The mixture A₂B₂C₂ in a two-dimensional trap, with Coulomb forces

Two bosons A of mass 2, two bosons B of mass 1 and two bosons C of mass 4 move in ℝ², each with p²/2m + ½mx² (ħ = ω = 1). A pair at distance r has V = 1/r for AA, V = 1/r for AB, V = 3/r for AC, V = 1/r for BB, V = 3/r for BC and V = 9/r for CC. E is the ground-state energy.

Bounds, including those on the pairs' levels, are rounded outwards (lower ones down, upper ones up). The gap and its percentage come from the printed numbers.

The total mass is 4 + 2 + 8 = 14. Post's identity makes H − 1 a sum of pair terms ½wp² + ½kr² + V, with k = mm′/14 and w = (m + m′)²/(14mm′). Bazley's projection certifies their levels.
pair | number | k | w | √(wk) | first order | level ≥
AA | 1 | 2/7 | 2/7 | 0.2857 | 0.2857 + 1.7725 | 1.2310
AB | 4 | 1/7 | 9/28 | 0.2143 | 0.2143 + 1.4472 | 0.9666
AC | 4 | 4/7 | 9/28 | 0.4286 | 0.4286 + 6.1400 | 2.9570
BB | 1 | 1/14 | 2/7 | 0.1429 | 0.1429 + 1.2533 | 0.7444
BC | 4 | 2/7 | 25/56 | 0.3571 | 0.3571 + 4.7560 | 2.3613
CC | 1 | 8/7 | 2/7 | 0.5714 | 0.5714 + 22.5597 | 7.2782
So E ≥ 1 + 1.2310 + 4 × 0.9666 + 4 × 2.9570 + 0.7444 + 4 × 2.3613 + 7.2782 = 35.3932.

The internal kinetic energy of A₂, B₂ and C₂ can be reshared, since any normalized mix of pᵢ − P/N, pⱼ − P′/N′ and two species' relative momentum is conjugate to r, with P and P′ their total momenta. A share s from N bosons of total mass M gives like pairs w = 4s/M, and n unlike pairs √w = Σ√(s(N − 1)²/Mn) + √((M + M′)²/14MM′n). A gives 0.28 (was 2/7) to AA, 0.14 (was 1/7) to AB and 0.58 (was 4/7) to AC; B gives 0.28 (was 2/7) to AB, 0.14 (was 1/7) to BB and 0.58 (was 4/7) to BC; C gives 0.28 (was 2/7) to AC, 0.14 (was 1/7) to BC and 0.58 (was 4/7) to CC (1.3 s to optimize).
pair | w, rounded down | √(wk) | first order | level ≥
AA | 0.28 × 1 ≥ 0.28000 | 0.2828 | 0.2828 + 1.7814 | 1.2286
AB | [√(0.14 × 1/16) + √(0.28 × 1/8) + √(9/112)]² ≥ 0.31820 | 0.2132 | 0.2132 + 1.4509 | 0.9657
AC | [√(0.58 × 1/16) + √(0.28 × 1/32) + √(9/112)]² ≥ 0.32195 | 0.4289 | 0.4289 + 6.1375 | 2.9572
BB | 0.14 × 2 ≥ 0.28000 | 0.1414 | 0.1414 + 1.2597 | 0.7432
BC | [√(0.58 × 1/8) + √(0.14 × 1/32) + √(25/224)]² ≥ 0.44820 | 0.3579 | 0.3579 + 4.7513 | 2.3619
CC | 0.58 × 1/2 ≥ 0.29000 | 0.5757 | 0.5757 + 22.4758 | 7.2819
Now E ≥ 1 + 1.2286 + 4 × 0.9657 + 4 × 2.9572 + 0.7432 + 4 × 2.3619 + 7.2819 = 35.3929.

From above take exp(−½Σar²), with a = 0.11 for AA, 0.063 for AB, 0.094 for AC, 0.017 for BB, 0.035 for BC and 0.044 for CC. A pair has ⟨r²⟩ = R and ⟨1/r⟩ = √(π/R), where R is its resistance in a network of conductances a. Modes within A have stiffness 2 × 0.11 + 2 × 0.063 + 2 × 0.094 = 0.534, within B have stiffness 2 × 0.063 + 2 × 0.017 + 2 × 0.035 = 0.23 and within C have stiffness 2 × 0.094 + 2 × 0.035 + 2 × 0.044 = 0.346. Energies are rounded up.
pair | R | (1/2)a(1/m + 1/m′) | (1/2)kR | ⟨V⟩ | all such pairs
AA | 2/0.534 ≈ 3.7453 | 0.0550 | 0.5351 | 0.9159 | 1.5060
AB | (1/2)/0.534 + (1/2)/0.23 + 1/0.3540 ≈ 5.935 | 0.0473 | 0.4240 | 0.7276 | 4.7956
AC | (1/2)/0.534 + (1/2)/0.346 + 1/0.4660 ≈ 4.5273 | 0.0353 | 1.2936 | 2.4991 | 15.3120
BB | 2/0.23 ≈ 8.696 | 0.0170 | 0.3106 | 0.6011 | 0.9287
BC | (1/2)/0.23 + (1/2)/0.346 + 1/0.2909 ≈ 7.057 | 0.0219 | 1.0082 | 2.0017 | 12.1272
CC | 2/0.346 ≈ 5.78035 | 0.0110 | 3.3031 | 6.6350 | 9.9491
With the centre of mass, E ≤ 45.6186.

So 35.3932 ≤ E ≤ 45.6186. The gap 10.2254 is 35% of the trial state's Σ|⟨V⟩| = 29.1, and resharing left a wider one, 10.2257, with its rounded shares and levels. Gaussians of the unrounded widths overshoot the reshared levels by totals of 0.2598 for AA, 0.8508 for AB, 3.4842 for AC, 0.1846 for BB, 2.7190 for BC and 2.6813 for CC, leaving 0.0460 for the trial state's extra kinetic energy and rounding.

Scaling every V gives:
V for AB | A's share to AB | Post | reshared | upper
0.2/r | 0.14 | 15.443 | 15.443 | 17.393
4/r | 0.14 | 81.183 | 81.183 | 117.333